Weighted cluster bounds for the Hubbard model on a chain with triangles and four sites per cell at n = 1

Spin-½ electrons move on an infinite one-dimensional lattice with sites A, B, C and D in each cell. Each cell's bonds, with the far end's cell offset in brackets, are of five types:
  α: A–B
  β: A–C, C–A(1)
  γ: A–D, D–A(1)
  δ: C–D
  ζ: D–D(1)
Coordination numbers are 5 for A and D, 1 for B, and 3 for C.

  H = −Σ_bonds t T_ij + Σ_sites U d_i,

with T_ij = Σ_σ (c†_iσ c_jσ + h.c.), n_i = n_i↑ + n_i↓ and d_i = n_i↑ n_i↓. Here t = 1 and U = 2. There is n = 1 electron per site, and e is the ground-state energy per site. How well do clusters of 2 to 8 sites, and stars, bound e from below?

Bounds are rounded outwards (lower ones down, upper ones up), and levels are rounded down unless marked “about”. Unless stated otherwise, gaps and percentages come from the printed numbers.

Single bonds. Sharing each site's terms equally among its bonds writes H − μ Σ n_i, with μ = 1, as a sum of two-site operators h.
  α, 1 per cell (1 = A, 2 = B): h = −T_12 + 0.4 d_1 + 2 d_2 − 0.2 n_1 − n_2. With N = 0 to 4 electrons the lowest levels are 0, −0.6 − 0.2√29 ≥ −1.6771, −0.6 − 0.2√109 ≥ −2.6881, −0.6 − 0.2√29 ≥ −1.6771 and 0.
  β, 2 per cell (1 = A, 2 = C): h = −T_12 + 0.4 d_1 + (2/3) d_2 − 0.2 n_1 − (1/3) n_2. The levels are 0, −4/15 − (1/15)√226 ≥ −1.2689, −4/15 − (2/15)√229 ≥ −2.2844, −4/15 − (1/15)√226 ≥ −1.2689 and 0.
  γ, 2 per cell (1 = A, 2 = D): h = −T_12 + 0.4(d_1 + d_2) − 0.2(n_1 + n_2). The levels are 0, −1.2, −0.2 − 0.2√101 ≥ −2.2100, −1.2 and 0.
  δ, 1 per cell (1 = C, 2 = D): h = −T_12 + (2/3) d_1 + 0.4 d_2 − (1/3) n_1 − 0.2 n_2. The levels are 0, −4/15 − (1/15)√226 ≥ −1.2689, −4/15 − (2/15)√229 ≥ −2.2844, −4/15 − (1/15)√226 ≥ −1.2689 and 0.
  ζ, 1 per cell (1 = D, 2 = D): the same h as γ.
A cell has ⟨Σ n_i⟩ = 4, so e ≥ [−2.6881 + 2 × (−2.2844) + 2 × (−2.21) − 2.2844 − 2.21 + 1 × 4]/4 ≥ −3.0429.

Stars. Give each site its own terms, with μ = 1, and half of each of its bonds. Its neighbours then enter through a single orbital 2, with hopping ½√(Σt²).
  A: Σt² = 5 × 1², so h = −√1.25 T_12 + 2 d_1 − n_1, with lowest level −0.5 − 0.5√21 ≥ −2.7913 at N = 2.
  B: Σt² = 1², so h = −0.5 T_12 + 2 d_1 − n_1, with lowest level −0.5 − 0.5√5 ≥ −1.6181 at N = 2.
  C: Σt² = 3 × 1², so h = −√0.75 T_12 + 2 d_1 − n_1, with lowest level −0.5 − 0.5√13 ≥ −2.3028 at N = 2.
  D: Σt² = 5 × 1², so h = −√1.25 T_12 + 2 d_1 − n_1, with lowest level −0.5 − 0.5√21 ≥ −2.7913 at N = 2.
So e ≥ [−2.7913 − 1.6181 − 2.3028 − 2.7913 + 1 × 4]/4 ≥ −1.3759.

Upper bounds come from trial states. Uncorrelated sites, filled at random so as to minimize just the on-site terms, have energy 0. A Hartree–Fock state in a tripled cell (local spins up to 0.24, hardly any net spin) gives e ≤ −0.9758. Matrix-product states of bond dimension 16, 40 and 100 give e ≤ −0.9765, −1.0239 and −1.0331. A gap is the distance from a lower bound to −1.0331, relative to the energy 1.0331 gained over the uncorrelated sites.

Anderson's clusters. Averaging a ground state over the lattice's symmetries keeps its energy and gives equivalent terms equal means. So if a cluster operator h has the same total coefficient, for each type of term, as one cell of H − μ Σ n_i, then 4e − 4μ = ⟨h⟩, which is at least the lowest level λ of h over all sectors of particle number and Sᶻ. Each bound has its own best μ, and a cluster's means refer to a mixture of the lowest states of h with the right density. Several clusters (I, II, …) may share h, and then their λ add. In equal sharing, each of them counts once for every symmetric copy that it has per cell. The table gives the lower bound on e when each total is shared equally, and when the shares are optimized. Sites are named by position, so B1 is site B of cell 1.
row | sites | shape | bonds | largest sector | equal weights | optimized | gap | seconds
(a) | A0 C0 D0; D0 A1 D1; A0 B0 C0 | triangle; triangle; path | 1β 1γ 1δ; 2γ 1ζ; 1α 1β | 9 | −1.8519 | −1.6901 | 64% | 0.2
(b) | C0 D0 A1 D1; A0 B0 C0 D0 | two triangles; triangle, one dangling site | 1β 2γ 1δ 1ζ; 1α 1β 1γ 1δ | 36 | −1.5749 | −1.4084 | 36% | 0.3
(c) | A0 B0 C0 D0; D0 A1 B1 D1 | triangle, one dangling site; triangle, one dangling site | 1α 1β 1γ 1δ; 1α 2γ 1ζ | 36 | −1.6997 | −1.6439 | 59% | 0.2
(d) | C0 D0 A1 B1 D1 | two triangles, one dangling site | 1α 1β 2γ 1δ 1ζ | 100 | −1.3770 | −1.3557 | 31% | 0.1
(e) | C0 D0 A1 B1 C1 D1 | three triangles, one dangling site | 1α 2β 2γ 2δ 1ζ | 400 | −1.2166 | −1.2166 | 18% | 0.2
(f) | A0 C0 D0 A1 B1 C1 D1 | four triangles, one dangling site | 1α 3β 3γ 2δ 1ζ | 1225 | −1.2942 | −1.1779 | 14% | 2
(g) | A0 C0 D0 A1 B1 C1 D1 A2 | five triangles, one dangling site | 1α 4β 4γ 2δ 1ζ | 4900 | −1.3204 | −1.1560 | 12% | 8
With equal weights (f) and (g) each lose to some smaller cluster. Optimized, (f) with 7 sites beats every equal-weight row.

Number the sites as listed, from 1. Row (a) has bonds β 12, γ 13, δ 23 in I, γ 12 23, ζ 13 in II and α 12, β 13 in III. Its optimized weights, at μ = 2.01, round to
  h on I = −1.19 T_12 − 0.87 T_13 − T_23 + 0.73 d_1 + 1.95 d_2 + 0.16 d_3 − 1.28 n_1 − 2.13 n_2 − 0.75 n_3.
  h on II = −1.13(T_12 + T_23)/2 − T_13 + 0.18 d_2 + 1.84(d_1 + d_3)/2 − 0.53 n_2 − 1.26(n_1 + n_3)/2.
  h on III = −T_12 − 0.81 T_13 + 1.09 d_1 + 2 d_2 + 0.05 d_3 − 0.2 n_1 − 2.01 n_2 + 0.12 n_3.
With 0, 1, 2, … electrons the lowest levels are about 0.00, −3.58, −6.696, −6.693, −6.64, −6.37, −5.48 on I; 0.00, −2.05, −3.853, −3.854, −3.74, −2.85, −1.56 on II; 0.00, −2.50, −4.07, −4.255, −4.258, −2.87, −1.04 on III. The proved minima give e ≥ [−6.6956 − 3.8537 − 4.2578 + 2.01 × 4]/4 ≥ −1.6918. A separate certificate, not shown, has less rounded coefficients, and its own minima over all particle numbers give −1.6901.

Row (b) has bonds β 13, γ 23 34, δ 12, ζ 24 in I and α 12, β 13, γ 14, δ 34 in II. Its optimized weights, at μ = 1.46, round to
  h on I = −0.89 T_13 − 0.58 T_23 − 0.98 T_34 − 0.89 T_12 − T_24 + 0.41 d_3 + 0.99 d_1 + 1.1 d_2 + 0.91 d_4 − 0.64 n_3 − 0.68 n_1 − 0.91 n_2 − 0.53 n_4.
  h on II = −T_12 − 1.11 T_13 − 0.44 T_14 − 0.11 T_34 + 1.59 d_1 + 2 d_2 + 1.01 d_3 − 0.01 d_4 − 0.82 n_1 − 1.46 n_2 − 0.78 n_3 − 0.02 n_4.
The levels are about 0.00, −2.90, −5.61, −6.049, −6.052, −5.97, −5.56, −3.94, −2.11 on I; 0.00, −2.54, −4.64, −5.422, −5.423, −5.425, −5.29, −3.69, −1.57 on II. The proved minima give e ≥ [−6.0517 − 5.4251 + 1.46 × 4]/4 = −1.4092. A separate certificate with less rounded coefficients gives −1.4084.

Row (d) has bonds α 34, β 13, γ 23 35, δ 12, ζ 25. Its optimized weights, at μ = 0.84, round to
  h = −T_34 − 2 T_13 − 0.77 T_23 − 1.23 T_35 − T_12 − T_25 + 2 d_3 + 2 d_4 + 2 d_1 + 1.55 d_2 + 0.45 d_5 − 0.84 n_3 − 0.84 n_4 − 0.84 n_1 − 0.82 n_2 − 0.02 n_5.
The levels are about 0.00, −3.97, −7.49, −8.45, −8.784, −8.782, −8.33, −7.13, −5.52, −2.40, 1.28. The proved minimum gives e ≥ [−8.7844 + 0.84 × 4]/4 = −1.3561. A separate certificate with less rounded coefficients gives −1.3557.

Row (f) has bonds α 45, β 12 24 46, γ 13 34 47, δ 23 67, ζ 37. In its certificate, at μ = 1.22, h is the sum over rows of the coefficient times the average of the operators.
operators | equal share | mean at equal shares (uncertified) | optimized coefficient, rounded
T_ij on β bonds, total −2:
  T_12 | 1/3 | 1.56 | −0.16
  T_24 | 1/3 | 0.59 | −1.04
  T_46 | 1/3 | 0.74 | −0.8
T_ij on γ bonds, total −2:
  T_13 | 1/3 | 0.79 | −0.3
  T_34 | 1/3 | 0.36 | −0.88
  T_47 | 1/3 | 0.49 | −0.82
T_ij on δ bonds, total −1:
  T_23 | 1/2 | 0.43 | −0.65
  T_67 | 1/2 | 0.67 | −0.35
d_i on A, total 2:
  d_1 | 1/2 | 0.15 | 0
  d_4 | 1/2 | 0.19 | 2
d_i on C, total 2:
  d_2 | 1/2 | 0.16 | 1.47
  d_6 | 1/2 | 0.12 | 0.53
d_i on D, total 2:
  d_3 | 1/2 | 0.19 | 1.1
  d_7 | 1/2 | 0.25 | 0.9
n_i on A, total −1.22:
  n_1 | 1/2 | 0.92 | −0.07
  n_4 | 1/2 | 0.98 | −1.15
n_i on C, total −1.22:
  n_2 | 1/2 | 0.93 | −0.92
  n_6 | 1/2 | 1.01 | −0.3
n_i on D, total −1.22:
  n_3 | 1/2 | 0.95 | −0.76
  n_7 | 1/2 | 1.07 | −0.46
The terms that leave no choice add −T_45 − T_37 + 2 d_5 − 1.22 n_5.
The levels are about 0.00, −3.47, −6.59, −7.88, −8.61, −9.24, −9.591, −9.593, −9.589, −9.47, −9.06, −7.81, −6.24, −4.28, −1.76. The proved minimum gives e ≥ [−9.5933 + 1.22 × 4]/4 ≥ −1.1784. A separate certificate with less rounded coefficients gives −1.1779. Equal weights let ⟨T_12⟩ exceed ⟨T_24⟩ by 0.97, and the optimum brings both to about 0.85.

Reweighting (f) gains 0.1163, or 45% of its gap at equal weights. By the unrounded bounds of separate runs, reweighting only T_ij gives 75% of that gain, only n_i gives 3% and only d_i gives 3%. Reweighting all but T_ij gives 10%, all but n_i gives 77% and all but d_i gives 78%.

The gap 0.1448 of (f) splits among the terms of H by the difference of their uncertified means:
term | coefficient per site | mean in the bound | in the best trial state | part of the gap
T_ij on α bonds | −0.25 | 1.23901 | 1.39120 | −0.0380
T_ij on β bonds | −0.5 | 0.85180 | 0.70338 | 0.0742
T_ij on γ bonds | −0.5 | 0.54263 | 0.50007 | 0.0213
T_ij on δ bonds | −0.25 | 0.74890 | 1.10946 | −0.0901
T_ij on ζ bonds | −0.25 | 1.37052 | 0.72189 | 0.1622
d_i on A | 0.5 | 0.17719 | 0.18576 | 0.0043
d_i on B | 0.5 | 0.17667 | 0.24192 | 0.0326
d_i on C | 0.5 | 0.16879 | 0.15468 | −0.0071
d_i on D | 0.5 | 0.19536 | 0.16604 | −0.0147
These approximate parts add up to 0.1447.

Result: −1.1560 ≤ e ≤ −1.0331, a gap of 12%. The lower bound comes from row (g), by a separate certificate that is not shown. The best mean-field energy found, −0.9758, is too high by 0.0573 to 0.1802.